Bound states of a network with five attractive vertices and three leads

The wires are AB, CE of length 1; AC, BD, CD, EF of length 2. Half-infinite leads start at A and F (two of them). A continuous ψ has the energy ∫ψ′² + Σαψ(vertex)², with α = −1 at A, B, C, D and E; α = 0 at F. Count the levels λ = −κ² below the continuum, and bound them.

Bounds on λ and κ are rounded outwards (lower ones down, upper ones up), and for the supersolution κ coth κℓ is rounded down and κ/sinh κℓ up. Percentages and factors come from the printed bounds, and are rounded up.

For given vertex values, named after the vertices, the least energy is approached with ψ linear on the wires and nearly constant on the leads:

A²/2 + B²/2 + C² + E²/2 + F²/2 − 2AB − AC − BD − CD − 2CE − EF
= (1/2)(F − E)² + (1/2)(A − 2B − C)² − (3/2)(B + 2C/3 + D/3)² + (1/6)(D − C)² + (C − E)² − E².

With two negative squares, there are exactly two negative levels.

Cutting every wire at its midpoint lowers all levels, and forcing ψ = 0 at a vertex's neighbours raises the lowest. Either way, each attractive vertex is left at the centre of a star, whose κ solves one equation.

vertex | cut star | pinned star
A | κ[1 + tanh(κ/2) + tanh(κ)] = 1, κ ≤ 0.562 | unbound: Σ1/ℓ = 3/2 ≥ 1
B, E | κ[tanh(κ/2) + tanh(κ)] = 1, κ ≤ 0.888 | unbound: Σ1/ℓ = 3/2 ≥ 1
C | κ[tanh(κ/2) + 2 tanh(κ)] = 1, κ ≤ 0.67 | unbound: Σ1/ℓ = 2 ≥ 1
D | κ[2 tanh(κ)] = 1, κ ≤ 0.772 | unbound: Σ1/ℓ = 1 ≥ 1

So λ₁ ≥ −0.789. No pinned star binds, though the network does.

For given vertex values, the least energy plus κ²∫ψ² is a quadratic form. Its matrix Q has the diagonal α + κ×(leads) + Σκ coth κℓ and the off-diagonals −κ/sinh κℓ. At κ = 0.73, (κ coth κℓ, κ/sinh κℓ) is (1.171, 0.917) for ℓ = 1; (0.813, 0.359) for ℓ = 2. Rounded down and applied to (34, 50, 34, 49, 34, 6), Q gives

A: 1.714×34 − 0.917×50 − 0.359×34 = 0.22
B: 0.984×50 − 0.917×34 − 0.359×49 = 0.431
C: 1.797×34 − 0.359×(34 + 49) − 0.917×34 = 0.123
D: 0.626×49 − 0.359×(50 + 34) = 0.518
E: 0.984×34 − 0.917×34 − 0.359×6 = 0.124
F: 2.273×6 − 0.359×34 = 1.432

Such a positive vector with no negative row (a supersolution) makes Q positive semidefinite, so λ₁ ≥ −0.5329. In general Q has one negative pivot for each level below −κ². Take the pivots from A to F.

At κ = 0.726 they are 1.71, 0.487, 1.64, 0.201, 0.071, 0.445, and at 0.725 the negative one is F's −0.037, so −0.5271 ≤ λ₁ ≤ −0.5256.
At κ = 0.424 they are 1.10, −0.185, 1.95, 1.17, 0.136, 0.0053, and at 0.423 the negative ones are B's −0.19 and F's −0.020, so −0.17978 ≤ λ₂ ≤ −0.17892.

Against those upper bounds, κ² of the deepest cut stars overstates the binding energies by at most 51% and a factor of 4.5, and the supersolution, with κ set just above the numerical ground state's, overstates the first by at most 1.4%.

With R the inverse of the zero-energy form's matrix, changing one α by −1/Rᵥᵥ makes that form singular, and a level passes through zero.

vertex | α | Rᵥᵥ | the count becomes
A | −1 | 2 | 3 for α < −3/2
B | −1 | 0 | 2 for every α
C | −1 | 0 | 2 for every α
D | −1 | 6 | 3 for α < −7/6 ≈ −1.17
E | −1 | −1 | 1 for α ≥ 0
F | 0 | 1 | 3 for α < −1